Is there a gap in a qubit chain with the moves 001 ↔ 010, 011 ↔ 101 and 100 ↔ 111?

Each site of an infinite chain has the states |0⟩, |1⟩, and H = Σhᵢ, where hᵢ acts on 3 consecutive sites as P₁ + P₂ + P₃ + 2P₄, with orthogonal projectors on
P₁: |001⟩ − 2|010⟩
P₂: 2|011⟩ − |101⟩
P₃: |100⟩ + |111⟩
P₄: |110⟩
Bound Δ, the infimum of the positive spectrum over all finite defects and domain walls between zero-energy states.

All bounds are rounded outwards (lower ones down, upper ones up). The percentage width comes from the printed bounds, as does the percentage after “at least”, which is rounded down.

Up to period 3, the repeating pattern on which no term acts is 0.

Upper bounds. H maps a finite defect in such patterns only to other shapes and positions of it, and any positive level among these is at least Δ (z is the Bloch phase per step, tried at ±1). A search of hundreds of defects for low levels gave this example:
- …000 10101011 000… reaches more than 1000 shapes. Keeping 3, 10, 40, 200, 1000 of them, always adding the narrowest neighbour (widths up to 8, 8, 8, 10, 12), and minimizing ⟨H²⟩/⟨H⟩, which ignores zero modes, gives Δ ≤ 6.32, 0.633, 0.62040, 0.62033, 0.62033, the last at z = 1.

On 4 sites, h₁+h₂ splits the strings on which it acts into connected classes:
0001 0010 0100 0111 1011 1101: [[2,−4,0,0,0,0], [−4,10,−4,0,0,0], [0,−4,13,5,0,0], [0,0,5,13,−4,0], [0,0,0,−4,10,−4], [0,0,0,0,−4,22]]/10, characteristic polynomial 625x⁶ − 4375x⁵ + 11550x⁴ − 14250x³ + 8161x² − 1743x + 16, eigenvalues 0.00960, 0.506, 0.873, 1.32, …
0011 0101: [[5,−4], [−4,5]]/5, eigenvalues 1/5, 9/5
0110 1001 1010 1100 1111: [[28,0,−4,0,0], [0,7,−4,0,5], [−4,−4,10,0,0], [0,0,0,25,5], [0,5,0,5,10]]/10, characteristic polynomial 100x⁵ − 800x⁴ + 2289x³ − 2794x² + 1343x − 150, eigenvalues 0.156, 0.888, 1.40, 2.66, …
1000 1110: [[1,1], [1,5]]/2, characteristic polynomial x² − 3x + 1, eigenvalues (3 − √5)/2, (3 + √5)/2

On 5 sites, h₁+h₂+h₃ has these classes:
the 16 strings connected to 00001: eigenvalues 0.0112, 0.354, 0.420, 0.531, …
the 15 strings connected to 00011: eigenvalues 0.218, 0.385, 0.712, 0.984, …

A short certificate, checked exactly, is M = 0.35{h₁,h₂} + 0.59{h₂,h₃} + 0.06{h₃,h₄} + 0.6{h₁,h₃} + 0.4{h₂,h₄} + {h₁,h₄} + ΣᵢΣ_P aᵢ(P) g(P) Pᵢ ≥ 0, where h = Σg(P) P:
projector | g | a₁, a₂, a₃, a₄ | g − Σa
P₁ | 1 | 0.08, 0.13, 0.25, 0.01 | 0.53
P₂ | 1 | −0.25, 0.3, 0.35, 0.07 | 0.53
P₃ | 1 | 0.25, 0.15, −0.05, 0.12 | 0.53
P₄ | 2 | −0.15, 0.45, 0.8, 0.37 | 0.53
The anticommutators have total weight 1 at each distance up to 3, as in H², and farther terms commute and have products ≥ 0. So the translates of M add up to at most H² − 0.53H, and Δ ≥ 0.53.

Lower bounds. Let εₘ be the least nonzero level of m consecutive terms with open ends. Terms more than 2 apart commute, so their products are ≥ 0, and ‖h‖ ≤ 2. Squaring the block and adding its translates, as Knabe did, then gives Δ ≥ (mεₘ − 2² × 2)/(m − 2), which no length below makes positive. More flexibly, a semidefinite program makes Σᵢⱼhᵢhⱼ/(m − |i − j|) − γΣhᵢ/m + Y⊗1 − 1⊗Y ≥ 0 on the block, where Y acts on the excited states of m − 1 terms, within each class of strings that they connect. Over all translates Y cancels and only distant products are missing, so H² ≥ γH and Δ ≥ γ.
m | largest matrix | εₘ ≥ | in the class of | unknowns in Y | γ | seconds
3 | 16 | 0.0112 | 00001 | 42 | 0.541 | 0.05
4 | 32 | 0.0114 | 000001 | 256 | 0.6140 | 0.09
5 | 64 | 0.0114 | 0000001 | 1024 | 0.61969 | 0.7
6 | 128 | 0.0114 | 00000001 | – | not run | 0.03
7 | 256 | 0.0114 | 000000001 | – | not run | 0.08

What mattered at m = 5. Each version of that inequality is limited by a worst block state (uncertified), whose products at distance 0, 1, … add up to about the best γ, in units of its energy. With Y = 0 it has ≈0, 1, 6, 54, 39% of its energy on successive terms, whereas Y forces equal shares.
version | % of its energy in the leading parts of h | products by distance | γ
Y = 0 | P₁: 39, P₃: 38, P₂: 22, P₄: 1 | 1.014, −1.306, 0.069, 0.016, 0.001 | none
no products beyond distance 2 | P₃: 55, P₁: 32, P₄: 10, P₂: 3 | 1.095, −0.252, −0.268 | 0.575
full | P₃: 57, P₁: 32, P₄: 8, P₂: 3 | 1.086, −0.220, −0.282, 0.031, 0.005 | 0.61969

So 0.61969 ≤ Δ ≤ 0.62033, a width of 0.10% of the upper bound. The level ε₇ ≤ 0.0115, with ≈0, ≈0, <1, 1, 7, 52, 40% of its energy on successive terms, lies at least 98% below Δ: the ends put it inside the bulk gap.